Effective mass along ∇z from the ground state's density, in a body-centred tetragonal lattice with space group I4₁/amd

In the infinite continuum, H = −∇² + (∇²√ρ)/√ρ has ground state √ρ, where

ρ = 1 − 0.4 C₁ − 0.15 C₂
C₁ = cos x cos z − sin y sin z
C₂ = cos 2x − cos 2y

The coordinates are the phases of the reciprocal basis vectors, in which ∇² = ∂x² + ∂y² + 0.75∂z². For small k along ∇z the lowest band is φ|k|². Bound φ = m/m*, which is also a mean-field condensate's superfluid fraction at this density.

Bounds are rounded outwards (lower ones down, upper ones up). Percentages come from the printed numbers.

For periodic u, the state √ρ exp(iκ(z + u)) has energy κ²J, where J = ⟨ρ|∇(z + u)|²⟩ is a mean over the cell. The best u is exact to order κ², so φ = min J/0.75. Subdividing the cell proves 0.13 ≤ ρ ≤ 1.44, so φ ≥ 0.13. By Cauchy–Schwarz, any conserved current also gives a lower bound. A uniform one gives φ ≥ 1/⟨1/ρ⟩ ≥ 0.84, and straight streamlines (Leggett) the mean of each line's harmonic mean, φ ≥ 0.90. At fixed z, ρ averages to 1, so no u(z) improves on φ ≤ 1.

Any u has a residual r = ∇·ρ∇(z + u), and correcting it would lower J by exactly ⟨r (−∇·ρ∇)⁻¹ r⟩. Replacing ρ there by its extremes puts the minimum between J − R/0.13 and J − R/1.44, where R = ⟨r (−∇²)⁻¹ r⟩. These five waves are needed, with −∇²f = tf:

wave | t | mean square
f₁ = cos x sin z + sin y cos z | 1.75 | 1/2
f₂ = cos x sin y cos 2z | 5 | 1/8
f₃ = cos 2x sin y cos z − cos x cos 2y sin z | 5.75 | 1/4
f₄ = cos 2x sin 2z + cos 2y sin 2z | 7 | 1/2
f₅ = cos 3x sin z − sin 3y cos z | 9.75 | 1/2

∇z·∇C₁ = −0.75 f₁ and ∇z·∇C₂ = 0. So u = 0 has r = 0.3 f₁ and R = 0.3²×(1/2)/1.75 ≈ 0.02571, giving 0.736 ≤ φ ≤ 0.977, which gains nothing from below. Next vary u in f₁.

−∇·(C₁∇f₁) = (5/2) f₂ + (7/8) f₄
−∇·(C₂∇f₁) = −(1/8) f₁ + (7/4) f₃ + (15/8) f₅

With coefficient c₁, J = 0.75 − 0.3 c₁ + 0.884375 c₁². Near its minimum, u = 0.17 f₁ has J ≈ 0.72456 and
r = −0.0006875 f₁ + 0.17 f₂ + 0.044625 f₃ + 0.0595 f₄ + 0.0478125 f₅.
Then R ≈ 0.00118 (its largest parts being 61% from f₂, 21% from f₄ and 9.9% from f₅), so 0.953 ≤ φ ≤ 0.965. The best u has the symmetry of ∇z·∇ρ, and all such waves up to a cutoff give:

symmetrized waves in u | J/0.75 ≤ | φ ≥ | φ ≤ | width/(1 − φ) | time
1 with t ≤ 1.75 | 0.967 | 0.954 | 0.965 | 31% | 1 ms
3 with t ≤ 5.75 | 0.9648 | 0.9604 | 0.9644 | 11% | 5 ms
7 with t ≤ 10 | 0.96420 | 0.96314 | 0.96411 | 2.7% | 1 ms
17 with t ≤ 19.75 | 0.96402 | 0.96387 | 0.96400 | 0.36% | 1 ms
39 with t ≤ 35.75 | 0.963984 | 0.963972 | 0.963983 | 0.031% | 6 ms
87 with t ≤ 61.75 | 0.96398117 | 0.96398035 | 0.96398110 | 0.0021% | 3 ms

So 1.03736473 ≤ m*/m ≤ 1.03736555. Second order in ρ − 1 gives 1 − 0.02571/0.75, which is provably too high, by about 4.8% of 1 − φ. Along ∇x, φ lies in [0.9586, 0.9587], so that direction is heavier.

Changing the modulation gives:

ρ | second order | certified φ
1 − 0.2 C₁ − 0.075 C₂ | 0.9914 | [0.9913, 0.9914]
1 − 0.15 C₂ | 1 | 1
1 − 0.4 C₁ | 0.9657 | [0.9642, 0.9643]